The third electron miniband of a CdZnSe/ZnSe superlattice with four layers in 11.2 nm

At zero in-plane momentum, an electron's envelope u(z) has H = −(d/dz) p (d/dz) + V, with p = (38.1/m) meV nm² for a relative mass m. These model layers repeat without end:

layer | material | d (nm) | V (meV) | m
1 | ZnSe | 1.2 | 250 | 0.16
2 | Cd0.3Zn0.7Se | 5 | 0 | 0.14
3 | ZnSe | 2 | 250 | 0.16
4 | Cd0.3Zn0.7Se | 3 | 0 | 0.14

Enclose miniband 3 for all Bloch vectors, in meV.

All bounds are rounded outwards (lower ones down, upper ones up). Widths, gaps and percentages come from the printed bounds.

A free (Neumann) cut lets u jump, so it can only lower the levels. A hard (Dirichlet) one forces u = 0, and can only raise them. Neither leaves any dependence on the Bloch vector. Cutting all four interfaces leaves boxes with levels V + p(jπ/d)², from j = 0 if free and j = 1 if hard. Here p ≈ 238.1, 272.1, 238.1, 272.1 and pπ²/d² ≈ 1632, 107.4, 587.5, 298.4. Rounded outwards, the free levels start 0, 0, 107, 250 and the hard ones 108, 299, 430, 838.

Cutting through the middles of layers 1 and 3 leaves two wells.

between layers | lowest free levels ≥ | lowest hard levels ≤
1 and 3 | 37.9, 155.7, 353.6 | 64.2, 256.4, 575.2
3 and 1 | 66.1, 272.8 | 134.4, 535.0

Sorted, these put miniband 3 in [155.7, 256.4] and miniband 4 above 272.8, which proves a gap between them.

Each level is certified by a count. A layer's solution with end values u and w gives ⟨H − E⟩ = a(u² + w²) − 2buw, where q = √(|E − V|/p), a = pq cot qd and b = pq/sin qd (hyperbolic if E < V). Adding these forms gives an exact Schur complement, a cyclic matrix in which neighbouring interfaces couple by −b (the last by +b if u is antiperiodic). So the levels below E number Σ ⌊qd/π⌋, over layers with E > V, plus that matrix's negative pivots (Wittrick–Williams).

By Floquet theory the bottom of miniband 3 is the third periodic level. At E = 184, with p and q unrounded in the later columns:

layer | E − V | q | qd | a | b
1 | −66 | 0.5265 | 0.632 | 224.16 | 185.83
2 | 184 | 0.8223 | 4.111 | 153.45 | −271.33
3 | −66 | 0.5265 | 1.053 | 160.12 | 99.61
4 | 184 | 0.8223 | 2.467 | −279.68 | 358.18

From the interface before layer 1, the diagonal is −55.52, 377.61, 313.57, −119.56 and the corner entry −358.18. These rounded entries have pivots −55.5, 1000, 240, 0.40, of the same signs as the exact ones, so the count is 1 + 1 = 2 and the bottom is above 184.

The top of miniband 3 is the third antiperiodic level. At E = 217.9:

layer | E − V | q | qd | a | b
1 | −32.1 | 0.3672 | 0.441 | 211.11 | 192.16
2 | 217.9 | 0.8948 | 4.474 | 59.17 | −250.60
3 | −32.1 | 0.3672 | 0.734 | 139.73 | 109.00
4 | 217.9 | 0.8948 | 2.684 | −495.03 | 551.68

From the interface before layer 1, the diagonal is −283.92, 270.28, 198.90, −355.30 and the corner entry 551.68. These rounded entries have pivots −284, 400, 42.0, −1.7, of the same signs as the exact ones, so the count is 1 + 2 = 3 and the top is below 217.9.

Bisecting on the same count gives the levels for each choice of cut:

cut at | bottom ≥ | top ≤ | excess over the last row's width | time
every interface | 107 | 430 | 854% | –
every barrier | 155.7 | 256.4 | 197% | 0.2 s
middle of layer 1 only | 170.4 | 231.2 | 80% | 52 ms on average
middle of layer 2 only | 105 | 219 | 237% | –
middle of layer 3 only | 179.7 | 222.8 | 27% | –
middle of layer 4 only | 103 | 310 | 512% | –
no cut | 184.02 | 217.87 | – | 54 ms

The free cut in layer 1 loses about 14 at the bottom. Adding γu² just after it and subtracting γu² just before it changes nothing in the uncut crystal, but makes the bound 180.44 at γ = 70, 184.02 at γ = 140 and 166.99 at γ = 280 meV nm. These γ are chosen from the uncut crystal's edge state, as about half, once and twice its p(du/dz)/u ≈ 140 there.

With no cut, the bottom is also at most 184.03 and the top at least 217.86, so the width lies in [33.83, 33.85]. Miniband 2 ends in [103.48, 103.49], so the gap below lies in [80.53, 80.55]. Miniband 4 starts in [310.98, 310.99], so the gap above lies in [93.11, 93.13].